Diffusion coefficient of an exclusion process with neighbour-dependent hopping

Each site of an infinite chain is empty (0) or holds a particle (1). Strings of adjacent sites change at these rates:
0100 ⇌ 0010: 4 both ways
0101 ⇌ 0011: 2 both ways
1100 ⇌ 1010: 10 both ways
1101 ⇌ 1011: 1 both ways
In equilibrium the sites are independent, and 0, 1 have probabilities 1/2, 1/2. Particles are conserved, so there is no gap: if nothing else is conserved, hydrodynamics predicts that a wave of small wave number k relaxes at the rate Dk². Bound the Green–Kubo coefficient D.

Bounds are rounded outwards (lower ones down, upper ones up). Percentages come from the printed bounds, and the one after “at least” is rounded down.

The density is 1/2, and the particle number's variance per site is χ = 1/4. By the Varadhan–Spohn formula, Dχ is the infimum of ΣPc(d + δG)². The sum is over the forward moves, of probability P, rate c and particle displacement d, and δG is the change in any weighted count G of local patterns. G = 0 gives Dχ ≤ (1/16)(4) + (1/16)(2) + (1/16)(10) + (1/16) = 17/16, so D ≤ 17/4.

Upper bounds. Let N count a pattern, with * for any site. Scaling one count optimally removes b²/A, where b = ΣPc·d·δG and A = ΣPc·δG². For G = N(11), the flux Pc splits by (d, δG) as (1, −1): 5/8, (1, 0): 5/16, (1, 1): 1/8. The best distinct gains from a pattern of up to 4 sites that contains no 0, alone or less its mirror image:
G | b | A | D ≤
N(11) | −1/2 | 3/4 | 2.917
N(1*1) | 1/2 | 41/32 | 3.470
N(111) | −1/4 | 13/32 | 3.635
N(11*1) | 7/64 | 5/16 | 4.097
N(1111) | −1/8 | 27/128 | 3.954
N(1*11) − N(11*1) | −7/32 | 85/128 | 3.962

Lower bounds. Take other reversible rates a, of either sign, on the same moves, such that forward minus backward rates in a window equal h(window less its last site) − h(window less its first). Then ΣPa·δG = 0 for every G, and Cauchy–Schwarz gives Dχ ≥ (ΣPad)²/Σ(Pa²/c).
With each rule padded to 4 sites, take a = 8 for 0100→0010, 5 for 0101→0011, 5 for 1100→1010, 2 for 1101→1011. Then h = 8[*1*] − 3[*11] + 3[1*1] − 3[11*], where brackets test a pattern. So Dχ ≥ (5/4)²/(35/16), and D ≥ 20/7.
With each rule padded to 6 sites, take a = 7 for 001000→000100, 8 for 001001→000101, 8 for 101000→100100, 9 for 101001→100101, 5 for 001010→000110, 5 for 001011→000111, 6 for 101010→100110, 6 for 101011→100111, 5 for 011000→010100, 6 for 011001→010101, 5 for 111000→110100, 6 for 111001→110101, 2 for 011010→010110, 2 for 011011→010111, 2 for 111010→110110, 2 for 111011→110111. Then h = 7[**1**] + [**1*1] − 2[**11*] − [**111] − [*1**1] + 3[*1*1*] + [*1*11] − 2[*11**] − [*111*] − [1**1*] + [1*1**] + [11*1*] − [111**]. So Dχ ≥ (21/16)²/(1537/640), and D ≥ 2.869.

Optimizing over all patterns, or all such rates, within a window:
sites | independent choices of a | D ≥ | D ≤ | seconds
2 | – | – | 2.917 | <0.01
3 | – | – | 2.917 | <0.01
4 | 2 | 2.857 | 2.8946 | <0.01
5 | – | – | 2.8936 | 0.01
6 | 4 | 2.875 | 2.89253 | 0.04
7 | – | – | 2.89231 | 0.1
8 | 10 | 2.8904 | 2.89221 | 0.6
10 | 32 | 2.89168 | – | 1

So 2.89168 ≤ D ≤ 2.89221, a width of 0.018% of the upper bound. The uncorrelated estimate G = 0 is too high by at least 46%. With the same rates at other densities (a on 8 sites, G on 7):
density | bound from G = 0 | D ≥ | D ≤
1/10 | 4.330 | 3.846 | 3.847
1/4 | 4.563 | 3.546 | 3.548
3/4 | 3.063 | 2.049 | 2.050
9/10 | 1.930 | 1.447 | 1.448